The second [3,1]S level of four electrons on a many-valley donor of charge 14, from its neighbours in Z

In an isotropic effective-mass model, four electrons with spin and valley labels are bound to a fixed charge Z = 14. In the continuum and in effective hartree, H = Σᵢ(pᵢ²/2 − 14/rᵢ) + Σᵢ<ⱼ 1/rᵢⱼ. The sector [3,1]S has an orbital function of Young symmetry [3,1] (three electrons can share an orbital, but not four), L = 0 and even parity, with multiplets at E₁ ≤ E₂ ≤ …. Separate calculations give lower bounds on Y = E₁ + E₂ for two other values of the attracting charge Z, and for each two orthonormal trial states whose sums have kinetic energy at most T, ⟨Σ1/rᵢ⟩ at least A and repulsion at most B:
Z | Y ≥ | T | A | B
10 | −274.1248 | 274.1205 | 58.9593 | 41.3526
18 | −949.3630 | 949.3566 | 109.8493 | 78.5744
For Z = 14 it's also known that −285.2078 ≤ E₁ ≤ −285.1321.
What do these prove about E₂ at Z = 14, with no new integrals?

Bounds are rounded outwards (lower ones down, upper ones up), with square roots rounded up and Y/Z² down. Gaps come from the printed bounds.

E₂ isn't a minimum over states, but by Ky Fan's principle Y is a minimum over orthonormal pairs (in one component of each multiplet), so each row gives an upper bound T − 14A + B. Shrinking all lengths by s makes that s²T − s(14A − B), whose least value is −(14A − B)²/(4T).
From Z = 10: 14A − B = 784.0776, so Y ≤ −509.9571 as it stands, and Y ≤ −560.6819 at s ≈ 1.4302.
From Z = 18: 14A − B = 1459.3158, so Y ≤ −509.9592 as it stands, and Y ≤ −560.8015 at s ≈ 0.7686.

Without repulsion the sector begins with 1s³2s at −318.5; 1s³3s at −304.8889, so Y ≥ −(229/72)Z² ≥ −623.3889. Gaps below are measured from −560.8015, relative to the 62.5874 between these two.

1. In lengths 1/Z, H/Z² has a unit attracting charge and a positive repulsion of strength 1/Z. So Y/Z² can only rise as Z falls, and Y ≥ (7/9)² × (−949.3630) ≥ −574.3061, a gap of 22%.
2. A minimum of linear functions of Z is concave, and lies above its chords. As 14 = (1/2)·10 + (1/2)·18, Y ≥ (1/2)(−274.1248) + (1/2)(−949.3630) ≥ −611.7439, a gap of 81%. Even −(229/72)Z² alone would lose (229/72) × 4 × 4 = 50.9 to this chord, against the 50.9 lost here.
3. Likewise Y/Z² is concave in 1/Z. As 1/14 = (5/14)/10 + (9/14)/18, Y ≥ 196[(5/14)(−2.7412480) + (9/14)(−2.9301328)] ≥ −561.0841, a gap of 0.45%.
4. By the dilation above, √(−Y) is a maximum of the linear functions (ZA − B)/(2√T), so it's convex in Z. Then √(−Y) ≤ (1/2) × 16.556715 + (1/2) × 30.811735, and Y ≥ −560.9426, a gap of 0.23%.
5. Its slope never exceeds the limit √(229/72), so Z = 10 alone gives √(−Y) ≤ 16.556715 + 4 × 1.783412, and Y ≥ −561.2333, a gap of 0.69%.

Thus −560.9426 ≤ Y ≤ −560.8015, by step 4. Subtracting the opposite bounds on E₁ gives −275.8105 ≤ E₂ ≤ −275.5937, and E₂ − E₁ ≥ 9.3216. Uncertified, an interpolation of separate variational energies at Z = 4, 6, 10 and 18 gives Y ≈ −560.8487, and step 4 with those energies as inputs gives −560.9370. So of the gap of 0.1411, about 0.0472 is in the borrowed trial states, 0.0883 in the chord and 0.0056 in the given lower bounds.